Proving the ground-state spin of a linear bridge between two t₂g⁴ ions as the crystal field varies

The cluster has eight orbitals and 12 electrons, with model parameters in eV:
- ion A: orbitals xz, yz and xy at ε = −15, with xy raised by 0.5; U = 6, J = 1
- ligand L: orbitals x and y at ε = 0; no interaction
- ion B: orbitals xz, yz and xy at ε = −15, with xy raised by 0.5; U = 6, J = 1
Each atom has Σ εᵢnᵢ + U Σ nᵢ↑nᵢ↓, plus Kanamori's (U − 5J/2)nᵢnⱼ − 2J Sᵢ·Sⱼ + J(c†ᵢ↑c†ᵢ↓cⱼ↓cⱼ↑ + h.c.) for each pair of its orbitals. The hopping −t Σσ (c†ᵢσ cⱼσ + h.c.) has t = 0.5 for A(xz)–L(x), A(yz)–L(y), B(xz)–L(x) and B(yz)–L(y).

Let H(λ) be this Hamiltonian with λ eV added to the levels of A(xy) and B(xy). E(S) is the finite model's lowest energy with 12 electrons and total spin S. Which spin is lowest at each point of 1.5 ≤ λ ≤ 4?

Lower bounds are rounded down, intervals where the spin is proved are rounded inwards, and those that contain a crossing outwards. Percentages come from the printed intervals.

Values on a grid prove nothing in between, but each E is a minimum of functions linear in λ, and so is concave. It therefore lies above the chord through any two lower bounds, between their points, and below the straight line ⟨H(λ)⟩ of any one trial state, whose slope is that state's occupation of the raised orbitals. The lower bounds below come from verified Cholesky factorizations (the numbers of multiplets are 336 for S = 0 and 70 for S = 2; 0.5 s in all), and the lines from the lowest state at each point, rounded upwards.

λ | E(0) ≥ | line above E(0) | E(2) ≥ | line above E(2) | other spins ≥
1.5 | −70.2491 | −73.249 + 2.0001λ | −70.2662 | −73.2661 + 2.0001λ | −70.2443
2 | −69.2491 | −73.249 + 2.0001λ | −69.2662 | −73.2661 + 2.0001λ | −69.2443
2.2 | −68.8491 | −73.249 + 2.0001λ | −68.8662 | −73.2661 + 2.0001λ | −68.8443
2.3 | −68.6491 | −73.249 + 2.0001λ | −68.6662 | −73.2661 + 2.0001λ | −68.6443
2.33 | −68.5891 | −73.249 + 2.0001λ | −68.6062 | −73.2661 + 2.0001λ | −68.5843
2.341 | −68.5822 | −68.9704 + 0.1659λ | −68.5842 | −73.2661 + 2.0001λ | −68.5712
2.4 | −68.5726 | −68.9577 + 0.1605λ | −68.4662 | −73.2661 + 2.0001λ | −68.5074
4 | −68.3947 | −68.7024 + 0.077λ | −65.2662 | −73.2661 + 2.0001λ | −66.8186

The lines above E(0) from λ = 2.4 and 4 meet at λ ≈ 3.0575, at a height of −68.4670. The nearest rival chord, under the other spins, is at −67.8134 there and clears both ends too, so S = 0 on that whole interval. Between λ = 2.4 and 2.341, the chord under E(2) minus the line −68.9577 + 0.1605λ above E(0) goes from 0.1063 to −0.0022305, which gives S = 0 from 2.4 down to 2.343. The points were chosen one at a time, each near the middle of a long stretch that was still open. Using every interval's chords and the lines from its two ends, they decide this much:

point added | proved | share of the range left open
1.5 and 4 | S = 2 on (1.5, 1.51); S = 0 on (2.79, 4) | 51%
2 | S = 2 on (1.5, 2.01); S = 0 on (2.62, 4) | 24%
2.4 | S = 2 on (1.5, 2.05); S = 0 on (2.37, 4) | 13%
2.2 | S = 2 on (1.5, 2.22); S = 0 on (2.36, 4) | 5.6%
2.3 | S = 2 on (1.5, 2.313); S = 0 on (2.347, 4) | 1.4%
2.33 | S = 2 on (1.5, 2.3395); S = 0 on (2.3423, 4) | 0.11%
2.341 | S = 2 on (1.5, 2.3419); S = 0 on (2.3422, 4) | 0.012%

The quintet and the singlet cross somewhere in 2.3419 ≤ λ ≤ 2.3422. At λ = 2.341 their lines' slopes are 2.0001 and 0.1659, so raising λ favours the singlet.